A waveguide of width 5 with two bulges

x | 0 | 2 | 4 | 10 | 12 | 18 | 19 | 23 | 24 | 26 | 28 | 34
ceiling | 5 | 4 | 6 | 8 | 6 | 3 | 4 | 4 | 3 | 2 | −2 | −1
floor | 0 | −2 | −1 | −2 | −3 | −4 | −5 | −4 | −3 | −4 | −6 | −6

Two hard walls run straight between these heights, and level beyond them. Bound the eigenvalues λₙ of −∇² below the continuum.

Bounds are rounded outwards (lower ones down, upper ones up), and all levels with the potential V are rounded down. Gaps and percentages come from the printed numbers, and those over 300% keep two significant digits.

The continuum's edge is π²/25 = 0.3947842. A cross-section of width w costs at least V = π²/w², so the lowest level of −f″ + Vf is a lower bound. Trial states f(x) times the local transverse ground state instead see W = V + (π²(a² + ab + b²)/3 + (a − b)²/4)/w², where a and b are the floor's and ceiling's slopes. So every level of −f″ + Wf is an upper bound (Born–Huang).

x | w | a, b | Ww²
0 to 2 | 5 to 6 | −1, −1/2 | 19π²/12 + 1/16 = 15.69
2 to 4 | 6 to 7 | 1/2, 1 | 19π²/12 + 1/16 = 15.69
4 to 10 | 7 to 10 | −1/6, 1/3 | 37π²/36 + 1/16 = 10.21
10 to 12 | 10 to 9 | −1/2, −1 | 19π²/12 + 1/16 = 15.69
12 to 18 | 9 to 7 | −1/6, −1/2 | 121π²/108 + 1/36 = 11.09
18 to 19 | 7 to 9 | −1, 1 | 4π²/3 + 1 = 14.16
19 to 23 | 9 to 8 | 1/4, 0 | 49π²/48 + 1/64 = 10.09
23 to 24 | 8 to 6 | 1, −1 | 4π²/3 + 1 = 14.16
24 to 26 | 6 | −1/2, −1/2 | 5π²/4 = 12.34
26 to 28 | 6 to 4 | −1, −2 | 10π²/3 + 1/4 = 33.15
28 to 34 | 4 to 5 | 0, 1/6 | 109π²/108 + 1/144 = 9.968

At the energy edge − κ², the solution that decays on the left starts with f′/f = κ. By Sturm, a level lies lower exactly if f has a node or ends with f′/f < −κ. In unit steps, integrate with each step's least V at κ = 0.51, and with its largest W at κ = 0.45. The integration carries unrounded values.

to x | w there | least V | f′/f | largest W | f′/f
1 | 11/2 | 0.326 | 0.466 | 0.628 | 0.596
2 | 6 | 0.274 | 0.415 | 0.519 | 0.579
3 | 13/2 | 0.234 | 0.364 | 0.436 | 0.524
4 | 7 | 0.201 | 0.317 | 0.371 | 0.464
5 | 15/2 | 0.175 | 0.272 | 0.208 | 0.328
6 | 8 | 0.154 | 0.229 | 0.181 | 0.239
7 | 17/2 | 0.137 | 0.188 | 0.159 | 0.166
8 | 9 | 0.122 | 0.147 | 0.141 | 0.097
9 | 19/2 | 0.109 | 0.106 | 0.126 | 0.027
10 | 10 | 0.099 | 0.063 | 0.113 | −0.053
11 | 19/2 | 0.099 | 0.025 | 0.174 | −0.076
12 | 9 | 0.109 | −0.001 | 0.194 | −0.080
13 | 26/3 | 0.122 | −0.014 | 0.148 | −0.137
14 | 25/3 | 0.131 | −0.017 | 0.160 | −0.197
15 | 8 | 0.142 | −0.010 | 0.173 | −0.270
16 | 23/3 | 0.154 | 0.010 | 0.189 | −0.375
17 | 22/3 | 0.168 | 0.042 | 0.206 | −0.576
18 | 7 | 0.184 | 0.087 | 0.226 | −1.262
19 | 9 | 0.122 | 0.068 | 0.289 | node
20 | 35/4 | 0.122 | 0.051 | 0.132 | –
21 | 17/2 | 0.129 | 0.043 | 0.140 | –
22 | 33/4 | 0.137 | 0.043 | 0.148 | –
23 | 8 | 0.145 | 0.052 | 0.158 | –
24 | 6 | 0.154 | 0.067 | 0.393 | –
25 | 6 | 0.274 | 0.189 | 0.343 | –
26 | 6 | 0.274 | 0.273 | 0.343 | –
27 | 5 | 0.274 | 0.322 | 1.326 | –
28 | 4 | 0.395 | 0.433 | 2.072 | –
29 | 25/6 | 0.568 | 0.590 | 0.623 | –
30 | 13/3 | 0.526 | 0.615 | 0.574 | –
31 | 9/2 | 0.487 | 0.600 | 0.531 | –
32 | 14/3 | 0.453 | 0.576 | 0.492 | –
33 | 29/6 | 0.422 | 0.550 | 0.458 | –
34 | 5 | 0.395 | 0.524 | 0.427 | –

The first ends above −0.51 with no node, so no level is below 0.1346. The second has a node, so λ₁ ≤ 0.1923. These and finer steps give these levels, where with V only the first is a bound:

step | levels with V | with W
1 | 0.1442, 0.1934, 0.2653, 0.3458 | 0.1860, 0.2445, 0.3252
1/4 | 0.1494, 0.2012, 0.2734, 0.3568 | 0.1787, 0.2321, 0.3147
1/32 | 0.1510, 0.2037, 0.2759, 0.3602 | 0.1767, 0.2289, 0.3119

Cutting off a lead 1.5 widths down with a Robin wall of coefficient κ leaves a tail that costs at least its threshold minus κ². So λₙ is at least the smaller of that and the cut region's n-th level, which finite elements bound by Lehmann–Goerisch. The same functions, with tails that decay at the rate κ, give upper bounds. Binding is the edge minus the upper bound.

n | κ | lower | upper | binding/edge | gap/binding
1 | 0.4764 | 0.167750 | 0.167751 | 57.5% | 0.00044%
2 | 0.422 | 0.216609 | 0.216612 | 45.1% | 0.0017%
3 | 0.3131 | 0.296717 | 0.296719 | 24.8% | 0.0020%
4 | 0.07146 | 0.389654 | 0.389672 | 1.29% | 0.35%

Neumann cuts at x = 0 and 34 leave level 5 at or above 0.4780, so exactly four levels lie below the edge. Of the binding energies of the first four, in steps of 1/32, V gives 107%, 107%, 121% and 680%, and W gives 96%, 93%, 85% and nothing.